LiH³⁺ in a hard spheroid

Let r₁ and r₂ be the distances from z = −0.5 and z = 0.5 on the axis. An electron is kept to r₁ + r₂ < 3, with ψ = 0 on the boundary and H = −½∇² − 1/r₁ − 3/r₂, in atomic units. Enclose E, the lowest level with L_z = 2, in the 3D continuum.

Bounds are rounded outwards (lower ones down, upper ones up), as are the least and greatest ratios before they are added. Gaps come from the printed numbers.

Removing the wall and merging the charges gives E ≥ −8/9.

With ξ, η = (r₁ ± r₂) and ψ = (x + iy)² f(ξ)g(η), 2r₁r₂(H − ε)ψ/ψ = α(ξ) + β(η), where
  αf = (1 − ξ²)f″ − 6ξf′ − (½εξ² + 4ξ)f,
  βg = (η² − 1)g″ + 6ηg′ + (½εη² − 2η)g.
For positive f and g that vanish at the wall, min α + min β ≥ 0 proves E ≥ ε, and max α + max β ≤ 0 proves E ≤ ε, since (H − ε)ψ/ψ then has one sign (Barta). Put ξ = 1 + 2t in f and η = 1 − 2t in g, with derivatives in t from now on. When a quotient's numerator and denominator are expanded in t^j(1 − t)^(n − j), it is a weighted mean of the ratios of their coefficients.

At ε = 3.8:
  αf = −(t + t²)f″ − (3 + 6t)f′ − (5.9 + 15.6t + 7.6t²)f, and a finite α needs f″(1) = −(9/2)f′(1),
  f = (1 − t)(19 − 20t + 3t² + 3t³ − t⁴) = 19 − 39t + 23t² − 4t⁴ + t⁵,
  α = (4.9 − 11.4t − 5.1t² + 28.5t³ − 13.7t⁴ − 7.2t⁵ + 7.6t⁶)/(19 − 20t + 3t² + 3t³ − t⁴),
  with ratios 4.9/19 ≈ 0.258, 18/94 ≈ 0.191, 11.4/188 ≈ 0.061, −7.9/195 ≈ −0.041, 0.7/111 ≈ 0.006, 2.9/33 ≈ 0.088, 3.6/4 ≈ 0.900.
  βg = −(t − t²)g″ − (3 − 6t)g′ − (0.1 + 3.6t − 7.6t²)g,
  g = 15 − t − 9t² + 3t³,
  β = (1.5 + 12.1t − 52.5t² + 96.5t³ − 79.2t⁴ + 22.8t⁵)/(15 − t − 9t² + 3t³),
  with ratios 1.5/15 ≈ 0.100, 19.6/74 ≈ 0.265, 10.9/137 ≈ 0.080, 26.6/120 ≈ 0.222, 12.2/50 ≈ 0.244, 1.2/8 ≈ 0.150.
Since −0.05 + 0.07 > 0, E ≥ 3.8.

At ε = 4.1:
  αf = −(t + t²)f″ − (3 + 6t)f′ − (6.05 + 16.2t + 8.2t²)f,
  f = (1 − t)(18 − 16t − 3t² + 7t³ − 2t⁴) = 18 − 34t + 13t² + 10t³ − 9t⁴ + 2t⁵,
  α = (−6.9 + 7.2t − 0.25t² − 16.55t³ + 23.3t⁴ − 25t⁵ + 16.4t⁶)/(18 − 16t − 3t² + 7t³ − 2t⁴),
  with ratios −6.9/18 ≈ −0.3833, −34.2/92 ≈ −0.3717, −67.75/187 ≈ −0.3623, −83.55/195 ≈ −0.4285, −59.35/111 ≈ −0.5347, −34.45/33 ≈ −1.0439, −1.8/4 ≈ −0.4500.
  βg = −(t − t²)g″ − (3 − 6t)g′ + (0.05 − 4.2t + 8.2t²)g,
  g = 10 − t − 6t² + 2t³,
  β = (3.5 − 0.05t − 28.1t² + 65.1t³ − 57.6t⁴ + 16.4t⁵)/(10 − t − 6t² + 2t³),
  with ratios 3.5/10 ≈ 0.3500, 17.45/49 ≈ 0.3561, 6.7/90 ≈ 0.0744, 15.5/78 ≈ 0.1987, 5.6/32 ≈ 0.1750, −0.75/5 ≈ −0.1500.
Since −0.362 + 0.357 < 0, E ≤ 4.1.

Polynomials fitted to flatten α and β do better, and are checked exactly. Numerical solutions guide the fits and each ε. The ranges are taken at ε ≈ E, and gaps are relative to the rise 4.85 above the free level for charge 4. Degree 3 gave no enclosure.
degree | range of α | range of β | lower | upper | relative gap | seconds
2 | 20 | 0.47 | 1 | 15 | 2.9 | 0.2
4 | 0.54 | 0.0096 | 3.81 | 4.16 | 0.072 | 0.2
6 | 0.0035 | 9.4e-5 | 3.9567 | 3.9588 | 4.3e-4 | 0.1
8 | 1.2e-4 | 5.6e-7 | 3.957697 | 3.957766 | 1.4e-5 | 0.1
11 | 8.2e-7 | 2.1e-11 | 3.95773032 | 3.95773080 | 9.9e-8 | 0.2
α and β approach the separation constants −0.1907 and 0.1907 (uncertified).

Varying the wall's ξ:
wall's ξ | lower | upper
2.4 | 8.53672 | 8.53673
3 | 3.95773 | 3.95774
3.8 | 1.46306 | 1.46307
4.6 | 0.37684 | 0.37685